Bottom of the lowest band, from local energies, in a body-centred cubic lattice with space group Ia3̄d

A particle in the infinite continuum has H = −∇² + V, where

V = −C₁ + 2 C₂
C₁ = cos(2x + 2y) + cos(2x − 2y) + cyclic
C₂ = sin 3x sin 2y cos z − cos 3x sin y sin 2z + cyclic

Lengths are in units of a/2π and energies of (2πħ/a)²/2m, for a cube of side a. Reciprocal vectors G = (h, j, l) have integer entries with h + j + l even, and |G|² = h² + j² + l². Bound the least energy E₀, which is measured from V's mean. “+ cyclic” adds the two images, under x → y → z → x, of all the terms before it in its sum.

Bounds are rounded outwards (lower ones down, upper ones up). Percentages come from the printed numbers.

Term by term V ≥ −(1×6 + 2×6) = −18, and subdividing the cell proves V ≥ v = −6.01. To improve on E₀ ≥ −6.01, write H = (∇ + ∇S)†·(∇ + ∇S) + ε, with S real and periodic. Here ε = V + ∇²S − |∇S|² is the local energy of exp(−S). The first term is nonnegative and annihilates exp(−S), so min ε ≤ E₀ ≤ max ε (Barta).

Build S from C₁ and C₂. Each symmetrized wave C below has −∇²C = tC, so its coefficient in ∇Cᵢ·∇Cⱼ is that in CᵢCⱼ times (tᵢ + tⱼ − t)/2.

wave | t | size at most
C₁ | 8 | 6
C₂ | 14 | 6
C₃ = sin 2x cos y sin z + cyclic | 6 | 3
C₄ = cos 4x + cos 4y + cos 4z | 16 | 3
C₅ = cos 4x cos 2y − cos 4x cos 2z + cyclic | 20 | 6
C₆ = cos 4x cos 2y cos 2z + cyclic | 24 | 3
C₇ = sin 4x cos 3y sin z + sin 4x cos y sin 3z + cyclic | 26 | 6
C₈ = sin 5x sin 2y cos z + cos 5x sin y sin 2z + cyclic | 30 | 6
C₉ = cos(4x + 4y) + cos(4x − 4y) + cyclic | 32 | 6
C₁₀ = sin 6x cos y sin z + cyclic | 38 | 3
C₁₁ = cos 5x sin 3y sin 2z − sin 5x sin 2y cos 3z + cyclic | 38 | 6
C₁₂ = cos 6x cos 2y + cos 6x cos 2z + cyclic | 40 | 6
C₁₃ = sin 5x sin 4y cos z − cos 5x sin y sin 4z + cyclic | 42 | 6
C₁₄ = sin 6x cos 3y sin z − sin 6x cos y sin 3z + cyclic | 46 | 6
C₁₅ = cos 4x cos 4y cos 4z | 48 | 1
C₁₆ = sin 5x sin 4y cos 3z + cos 5x sin 3y sin 4z + cyclic | 50 | 6
C₁₇ = cos 6x cos 4y − cos 6x cos 4z + cyclic | 52 | 6
C₁₈ = sin 6x cos 3y sin 3z + cyclic | 54 | 3
C₁₉ = cos 5x sin 5y sin 2z + cyclic | 54 | 3
C₂₀ = cos 6x cos 4y cos 2z + cos 6x cos 2y cos 4z + cyclic | 56 | 6

C₁² = 3 + 2 C₁ + 2 C₄ + 4 C₆ + (1/2) C₉, so |∇C₁|² = 24 + 8 C₁ − 16 C₆ − 4 C₉
C₁C₂ = C₃ − (1/2) C₂ + (1/2) C₇ + (1/2) C₈ − (1/2) C₁₁ + (1/2) C₁₃, so ∇C₁·∇C₂ = 8 C₃ − 2 C₂ − C₇ − 2 C₈ + 4 C₁₁ − 5 C₁₃
C₂² = 3/4 + (3/4) C₃ − (1/8) C₁ + (1/4) C₂ − (1/4) C₄ − (3/8) C₅ + (1/4) C₆ + (1/4) C₇ − (1/2) C₈ + (1/8) C₉ − (1/4) C₁₀ − (1/4) C₁₁ − (1/8) C₁₂ + (1/4) C₁₃ + (1/4) C₁₄ − (3/4) C₁₅ − (1/4) C₁₆ + (1/8) C₁₇ + (1/4) C₁₈ + (1/4) C₁₉ + (1/8) C₂₀, so |∇C₂|² = 21/2 + (33/4) C₃ − (5/4) C₁ + (7/4) C₂ − (3/2) C₄ − (3/2) C₅ + (1/2) C₆ + (1/4) C₇ + (1/2) C₈ − (1/4) C₉ + (5/4) C₁₀ + (5/4) C₁₁ + (3/4) C₁₂ − (7/4) C₁₃ − (9/4) C₁₄ + (15/2) C₁₅ + (11/4) C₁₆ − (3/2) C₁₇ − (13/4) C₁₈ − (13/4) C₁₉ − (7/4) C₂₀

For S = s₁C₁ + s₂C₂, ε has mean −24 s₁² − 10.5 s₂², and its terms include C₁ times −1 − 8 s₁ − 8 s₁² + 1.25 s₂² and C₂ times 2 − 14 s₂ + 4 s₁s₂ − 1.75 s₂².

The coefficients −0.125 and 1/7 would make ∇²S cancel V. Tuned for a term-by-term estimate, S = −0.079 C₁ + 0.14 C₂ gives
ε = −0.355584 − 0.393428 C₁ − 0.03854 C₂ + 0.01526 C₃ + 0.0294 C₄ + 0.0294 C₅ + 0.090056 C₆ − 0.02702 C₇ − 0.05404 C₈ + 0.029864 C₉ − 0.0245 C₁₀ + 0.06398 C₁₁ − 0.0147 C₁₂ − 0.0763 C₁₃ + 0.0441 C₁₄ − 0.147 C₁₅ − 0.0539 C₁₆ + 0.0294 C₁₇ + 0.0637 C₁₈ + 0.0637 C₁₉ + 0.0343 C₂₀.
The waves add up to at most 6.3407 in size, so E₀ ≥ −6.697, which is no better than v.

Tuned for the true minimum, S = −0.12 C₁ + 0.1 C₂ gives
ε = −0.4506 − 0.1427 C₁ + 0.5345 C₂ + 0.1095 C₃ + 0.015 C₄ + 0.015 C₅ + 0.2254 C₆ − 0.0265 C₇ − 0.053 C₈ + 0.0601 C₉ − 0.0125 C₁₀ + 0.0835 C₁₁ − 0.0075 C₁₂ − 0.1025 C₁₃ + 0.0225 C₁₄ − 0.075 C₁₅ − 0.0275 C₁₆ + 0.015 C₁₇ + 0.0325 C₁₈ + 0.0325 C₁₉ + 0.0175 C₂₀.
Subdivision proves −1.278 ≤ ε ≤ 1.81 everywhere.

Since min ε is concave in S, it can be maximized numerically, and then proved by subdivision. The listed waves join S in order of their terms' sizes in the last ε above. The shortfall is measured from the upper end of −0.6371 ≤ E₀ ≤ −0.6370, which Ritz's method and a Schur complement give in 589 fully symmetric functions (the ground state is positive, so it has that symmetry).

waves in S | rounded coefficients of C₁, C₂ | E₀ ≥ | relative shortfall | time
C₁ and C₂ | −0.12, 0.099 | −1.272 | 99.7% | 0.4 s
+ C₆, C₁₃ | −0.12, 0.12 | −1.000 | 57% | 0.7 s
+ C₃, C₉, C₁₁ | −0.13, 0.12 | −0.823 | 29% | 0.9 s
+ C₇, C₈, C₁₄, C₁₆, C₂₀ | −0.13, 0.13 | −0.779 | 22% | 1.2 s
+ C₄, C₅, C₁₀, C₁₂, C₁₅, C₁₇, C₁₈, C₁₉ | −0.13, 0.13 | −0.702 | 10% | 1.6 s

Second-order perturbation theory gives −1²×3/8 − 2²×(3/4)/14 ≈ −0.5893, which is provably too high, by about 7.5% of |E₀|.

Scale V by λ, and compare the first row's bound and relative shortfall with those of the Schur complement on the 4 functions of least t, which lowers λV among the rest to a floor proved afresh for each λ. Barta's bounds use the unrounded coefficients.

λ | E₀ at most | floor of λV | rounded coefficients in S | Barta | Schur
0.25 | −0.0376367 | −1.51 | −0.032, 0.034 | −0.0840 (123%) | −0.0376405 (0.010%)
1 | −0.6370 | −6.01 | −0.12, 0.099 | −1.272 (99.7%) | −0.6423 (0.83%)
4 | −9.29 | −24.1 | −0.29, 0.29 | −11.53 (24%) | −13.30 (43%)
16 | −64.9 | −96.1 | −0.63, 0.62 | −67.8 (4.5%) | −96.4 (49%)

Barta's bound is the higher only at λ = 4 and 16.